From DQ towards DQG, one inequality at a time: HGeNH with its H1–N–Ge–H2 dihedral at 90°, (5e, 4o)

The model geometry is planar Cs, with these bond lengths in Å: Ge–N 1.71; N–H1 1.02; Ge–H2 1.58. Angles: H1–N–Ge 131°, H2–Ge–N 105°. Dihedral: H1–N–Ge–H2 180°. From there the two halves turn rigidly about Ge–N, until the dihedral H1–N–Ge–H2 is 90°. H is the Coulomb Hamiltonian of 5 electrons in the 4 natural orbitals of a doublet CASSCF/cc-pVDZ solution, with 18 inner orbitals kept full. This finite model is defined by its integrals in double precision, and its lower bounds say nothing about the continuum.

Orbitals (main atomic weights):
1: π(Ge–N); N 2p 77%, Ge 4p 18%
2: π(Ge–N); Ge 4p 40%, Ge 4s 37%
3: mixed; N 2p 76%, Ge 4p 9%
4: π*(Ge–N); Ge 4p 79%, N 2p 17%

The determinant Φ with occupations |2210⟩ and unpaired spins up lies at −2130.8541 hartree. E is H's lowest doublet eigenvalue, in millihartree (mEh) from there, and −E will be called the correlation energy. Starting from the DQ lower bound, how much does each short violated inequality of type G buy?

Energy bounds are rounded outwards (lower ones down, upper ones up). The gaps and percentages that follow come from the printed numbers.

⟨H⟩ is linear in the one- and two-electron density matrices (the moments), so its minimum under conditions that every state obeys is a lower bound, here certified in interval arithmetic. The minimizing moments are called the optimum. With annihilators a, occupations n = a†a and their total N, ⟨B†B⟩ ≥ 0 for any linear combination B of monomials aa (D), a†a† (Q) or a†a (G). With S_z = S = 1/2, the sum rules are ⟨X(N↑ − 3)⟩ = ⟨X(N↓ − 2)⟩ = ⟨XS₊⟩ = 0 for X = 1 or a†a.

Full CI (20 doublet functions) gives a state Ψ with the leading weights |2210⟩ 0.936, |1121⟩ 0.031, |2012⟩ 0.013, |2111⟩ 0.0075, |0212⟩ 0.0055, |2102⟩ 0.0020 and occupations 1.951, 1.931, 1.032, 0.086. Ψ proves E ≤ −31.282 and is numerically exact, so a lower bound's gap to that is its own slack. DQ gives E ≥ −81.8, a gap of 161% of the correlation energy, and DQG gives E ≥ −32.405 (3.6%, in 0.04 s). Each step below finds a few monomials that expose a violation in the last optimum, imposes the condition on all their combinations (a small block of its matrix), and minimizes again. Progress is given as a share of the way from DQ to DQG. Moments are uncertified, and those of the DQ optimum include the occupations 1.695, 1.798, 1.171, 0.335.

Step 1. The optimum violates G on orbitals 1, 2 [π(Ge–N)], 3 [mixed] and 4 [π*(Ge–N)]. Take B₁ = a†₄↑a₁↑, B₂ = a†₃↓a₂↓ and B₃ = a†₁↓a₄↓.
rounded mean of | Ψ | DQ
B₁†B₁ = n₁↑(1−n₄↑) = n₁↑ − n₁↑n₄↑ | 0.948 | 0.825
B₂†B₂ = n₂↓(1−n₃↓) = n₂↓ − n₂↓n₃↓ | 0.944 | 0.810
B₃†B₃ = (1−n₁↓)n₄↓ = n₄↓ − n₁↓n₄↓ | 0.018 | 0.157
B₁†B₂ = a†₁↑a₄↑a†₃↓a₂↓ = −a†₁↑a†₃↓a₄↑a₂↓ | 0.008 | −0.019
B₁†B₃ = a†₁↑a₄↑a†₁↓a₄↓ = a†₁↑a†₁↓a₄↓a₄↑ | −0.071 | −0.242
B₂†B₃ = a†₂↓a₃↓a†₁↓a₄↓ = −a†₁↓a†₂↓a₄↓a₃↓ | −0.097 | −0.350
For B = B₁ + B₂ + 3B₃, the last column gives ⟨B†B⟩ = 0.825 + 0.810 + 9×0.157 − 2×0.019 − 6×0.242 − 6×0.350 = −0.542, against 1.062 in Ψ. Then E ≥ −78.6, up by 3.2, and 6.5% of the way.

Step 2. The optimum violates G on orbitals 1, 2 [π(Ge–N)], 3 [mixed] and 4 [π*(Ge–N)]. Take B₁ = a†₄↓a₁↓, B₂ = a†₃↓a₂↓ and B₃ = a†₁↑a₄↑.
rounded mean of | Ψ | after step 1
B₁†B₁ = n₁↓(1−n₄↓) = n₁↓ − n₁↓n₄↓ | 0.963 | 0.835
B₂†B₂ = n₂↓(1−n₃↓) = n₂↓ − n₂↓n₃↓ | 0.944 | 0.797
B₃†B₃ = (1−n₁↑)n₄↑ = n₄↑ − n₁↑n₄↑ | 0.028 | 0.141
B₁†B₂ = a†₁↓a₄↓a†₃↓a₂↓ = −a†₁↓a†₃↓a₄↓a₂↓ | 0.012 | −0.036
B₁†B₃ = a†₁↓a₄↓a†₁↑a₄↑ = a†₁↑a†₁↓a₄↓a₄↑ | −0.071 | −0.215
B₂†B₃ = a†₂↓a₃↓a†₁↑a₄↑ = −a†₁↑a†₂↓a₄↑a₃↓ | −0.135 | −0.321
For B = B₁ + B₂ + 3B₃, the last column gives ⟨B†B⟩ = 0.835 + 0.797 + 9×0.141 − 2×0.036 − 6×0.215 − 6×0.321 = −0.387, against 0.947 in Ψ. Then E ≥ −76.5, up by 2.1, and 11% of the way.

Step 3. The optimum violates G on orbitals 1, 2 [π(Ge–N)], 3 [mixed] and 4 [π*(Ge–N)]. Take B₁ = a†₄↑a₃↓, B₂ = a†₁↑a₂↓ and B₃ = a†₃↑a₄↓.
rounded mean of | Ψ | after step 2
B₁†B₁ = n₃↓(1−n₄↑) = n₃↓ − n₃↓n₄↑ | 0.011 | 0.044
B₂†B₂ = (1−n₁↑)n₂↓ = n₂↓ − n₁↑n₂↓ | 0.007 | 0.021
B₃†B₃ = (1−n₃↑)n₄↓ = n₄↓ − n₃↑n₄↓ | 0.003 | 0.008
B₁†B₂ = a†₃↓a₄↑a†₁↑a₂↓ = a†₁↑a†₃↓a₄↑a₂↓ | −0.008 | 0.030
B₁†B₃ = a†₃↓a₄↑a†₃↑a₄↓ = −a†₃↑a†₃↓a₄↓a₄↑ | 0.001 | 0.027
B₂†B₃ = a†₂↓a₁↑a†₃↑a₄↓ = a†₂↓a†₃↑a₄↓a₁↑ | 0.000 | −0.014
For B = B₁ − B₂ − B₃, the last column gives ⟨B†B⟩ = 0.044 + 0.021 + 0.008 − 2×0.030 − 2×0.027 − 2×0.014 = −0.069, against 0.035 in Ψ. Then E ≥ −76.2, up by 0.3, and 11% of the way.

Step 4. The optimum violates G on orbitals 1, 2 [π(Ge–N)], 3 [mixed] and 4 [π*(Ge–N)]. Take B₁ = a†₄↑a₂↓, B₂ = a†₁↑a₃↓ and B₃ = a†₂↑a₄↓.
rounded mean of | Ψ | after step 3
B₁†B₁ = n₂↓(1−n₄↑) = n₂↓ − n₂↓n₄↑ | 0.937 | 0.769
B₂†B₂ = (1−n₁↑)n₃↓ = n₃↓ − n₁↑n₃↓ | 0.022 | 0.120
B₃†B₃ = (1−n₂↑)n₄↓ = n₄↓ − n₂↑n₄↓ | 0.013 | 0.022
B₁†B₂ = a†₂↓a₄↑a†₁↑a₃↓ = a†₁↑a†₂↓a₄↑a₃↓ | 0.135 | 0.272
B₁†B₃ = a†₂↓a₄↑a†₂↑a₄↓ = −a†₂↑a†₂↓a₄↓a₄↑ | 0.108 | 0.100
B₂†B₃ = a†₃↓a₁↑a†₂↑a₄↓ = −a†₂↑a†₃↓a₄↓a₁↑ | 0.015 | −0.006
For B = B₁ − 2B₂ − 2B₃, the last column gives ⟨B†B⟩ = 0.769 + 4×0.120 + 4×0.022 − 4×0.272 − 4×0.100 − 8×0.006 = −0.199, against 0.225 in Ψ. Then E ≥ −75.9, up by 0.3, and 12% of the way.

Step 5. The optimum violates G on orbitals 1 [π(Ge–N)] and 4 [π*(Ge–N)]. Take B₁ = a†₄↑a₄↓ and B₂ = a†₁↑a₄↓.
rounded mean of | Ψ | after step 4
B₁†B₁ = (1−n₄↑)n₄↓ = n₄↓ − n₄↑n₄↓ | 0.012 | 0.063
B₂†B₂ = (1−n₁↑)n₄↓ = n₄↓ − n₁↑n₄↓ | 0.007 | 0.057
B₁†B₂ = −n₄↓a†₁↑a₄↑ | 0.004 | 0.073
In the last column the cross term's size exceeds the Cauchy–Schwarz limit √(0.063×0.057) = 0.060. For B = B₁ − B₂, ⟨B†B⟩ = 0.063 + 0.057 − 2×0.073 = −0.026, against 0.011 in Ψ. Then E ≥ −75.5, up by 0.4, and 13% of the way.

Step 6. The optimum violates G on orbitals 1 [π(Ge–N)], 3 [mixed] and 4 [π*(Ge–N)]. Take B₁ = n₄↑, B₂ = n₃↓ and B₃ = a†₁↓a₄↓.
rounded mean of | Ψ | after step 5
B₁†B₁ = n₄↑ | 0.052 | 0.198
B₂†B₂ = n₃↓ | 0.040 | 0.190
B₃†B₃ = (1−n₁↓)n₄↓ = n₄↓ − n₁↓n₄↓ | 0.018 | 0.160
B₁†B₂ = n₃↓n₄↑ | 0.029 | 0.150
B₁†B₃ = n₄↑a†₁↓a₄↓ | −0.006 | −0.076
B₂†B₃ = n₃↓a†₁↓a₄↓ | −0.006 | 0.076
For B = B₁ − B₂ + B₃, the last column gives ⟨B†B⟩ = 0.198 + 0.190 + 0.160 − 2×0.150 − 2×0.076 − 2×0.076 = −0.056, against 0.052 in Ψ. Then E ≥ −74.7, up by 0.8, and 14% of the way.

Step 7. The optimum violates G on orbitals 1, 2 [π(Ge–N)], 3 [mixed] and 4 [π*(Ge–N)]. Take B₁ = a†₄↓a₂↓, B₂ = a†₁↓a₃↓ and B₃ = a†₂↑a₄↑.
rounded mean of | Ψ | after step 6
B₁†B₁ = n₂↓(1−n₄↓) = n₂↓ − n₂↓n₄↓ | 0.941 | 0.800
B₂†B₂ = (1−n₁↓)n₃↓ = n₃↓ − n₁↓n₃↓ | 0.015 | 0.143
B₃†B₃ = (1−n₂↑)n₄↑ = n₄↑ − n₂↑n₄↑ | 0.016 | 0.031
B₁†B₂ = a†₂↓a₄↓a†₁↓a₃↓ = a†₁↓a†₂↓a₄↓a₃↓ | 0.097 | 0.301
B₁†B₃ = a†₂↓a₄↓a†₂↑a₄↑ = a†₂↑a†₂↓a₄↓a₄↑ | −0.108 | −0.089
B₂†B₃ = a†₃↓a₁↓a†₂↑a₄↑ = −a†₂↑a†₃↓a₄↑a₁↓ | −0.011 | 0.028
For B = B₁ − 2B₂ + 2B₃, the last column gives ⟨B†B⟩ = 0.800 + 4×0.143 + 4×0.031 − 4×0.301 − 4×0.089 − 8×0.028 = −0.288, against 0.333 in Ψ. Then E ≥ −74.4, up by 0.3, and 15% of the way.

Step 8. The optimum violates G on orbitals 1, 2 [π(Ge–N)] and 4 [π*(Ge–N)]. Take B₁ = n₁↓, B₂ = n₂↓ and B₃ = a†₁↑a₄↑.
rounded mean of | Ψ | after step 7
B₁†B₁ = n₁↓ | 0.979 | 0.832
B₂†B₂ = n₂↓ | 0.947 | 0.820
B₃†B₃ = (1−n₁↑)n₄↑ = n₄↑ − n₁↑n₄↑ | 0.028 | 0.132
B₁†B₂ = n₁↓n₂↓ | 0.938 | 0.793
B₁†B₃ = n₁↓a†₁↑a₄↑ | 0.011 | 0.203
B₂†B₃ = n₂↓a†₁↑a₄↑ | 0.012 | 0.093
For B = 4B₁ − 3B₂ − 3B₃, the last column gives ⟨B†B⟩ = 16×0.832 + 9×0.820 + 9×0.132 − 24×0.793 − 24×0.203 + 18×0.093 = −0.350, against 1.879 in Ψ. Then E ≥ −73.9, up by 0.5, and 16% of the way.

Step 9. The optimum violates G on orbitals 1, 2 [π(Ge–N)]. Take B₁ = a†₁↑a₂↓, B₂ = a†₂↑a₁↓ and B₃ = a†₂↑a₂↓.
rounded mean of | Ψ | after step 8
B₁†B₁ = (1−n₁↑)n₂↓ = n₂↓ − n₁↑n₂↓ | 0.007 | 0.024
B₂†B₂ = n₁↓(1−n₂↑) = n₁↓ − n₁↓n₂↑ | 0.014 | 0.018
B₃†B₃ = (1−n₂↑)n₂↓ = n₂↓ − n₂↑n₂↓ | 0.003 | 0.012
B₁†B₂ = a†₂↓a₁↑a†₂↑a₁↓ = −a†₂↑a†₂↓a₁↓a₁↑ | −0.008 | −0.010
B₁†B₃ = −n₂↓a†₂↑a₁↑ | −0.001 | −0.018
B₂†B₃ = (1 − n₂↑)a†₁↓a₂↓ | −0.002 | −0.012
For B = B₁ + B₂ + B₃, the last column gives ⟨B†B⟩ = 0.024 + 0.018 + 0.012 − 2×0.010 − 2×0.018 − 2×0.012 = −0.026, against 0.002 in Ψ. Then E ≥ −73.6, up by 0.3, and 17% of the way.

Step 10. The optimum violates G on orbitals 2 [π(Ge–N)], 3 [mixed] and 4 [π*(Ge–N)]. Take B₁ = a†₄↑a₄↓, B₂ = a†₂↑a₄↓ and B₃ = a†₃↑a₄↓.
rounded mean of | Ψ | after step 9
B₁†B₁ = (1−n₄↑)n₄↓ = n₄↓ − n₄↑n₄↓ | 0.012 | 0.054
B₂†B₂ = (1−n₂↑)n₄↓ = n₄↓ − n₂↑n₄↓ | 0.013 | 0.027
B₃†B₃ = (1−n₃↑)n₄↓ = n₄↓ − n₃↑n₄↓ | 0.003 | 0.009
B₁†B₂ = −n₄↓a†₂↑a₄↑ | 0.006 | 0.040
B₁†B₃ = −n₄↓a†₃↑a₄↑ | 0.001 | −0.026
B₂†B₃ = −n₄↓a†₃↑a₂↑ | 0.005 | 0.000
For B = B₁ − B₂ + B₃, the last column gives ⟨B†B⟩ = 0.054 + 0.027 + 0.009 − 2×0.040 − 2×0.026 − 2×0.000 = −0.042, against 0.008 in Ψ. Then E ≥ −73.3, up by 0.3, and 17% of the way.

Some later steps, taken in the same way:
step | type | the block's lowest eigenvalue | E ≥ | of the way | gap over −E
15 | G | −0.0081 | −72.5 | 19% | 132%
20 | G | −0.0052 | −72.1 | 20% | 130%
30 | G | −0.0031 | −71.3 | 21% | 128%
35 | G | −0.000060 | −71.3 | 21% | 128%

At step 10, withdrawing the block of step 1, 2, 3, 4, 5, 6, 7, 8, 9 or 10 would cost 1.8, 0.5, 0.8, 0.4, 1.3, 0.7, 0.1, 0.5, 0.5 or 0.3 mEh. After step 35 the search finds nothing more to add. After step 35, the whole matrix still has an eigenvalue of −0.25 in G.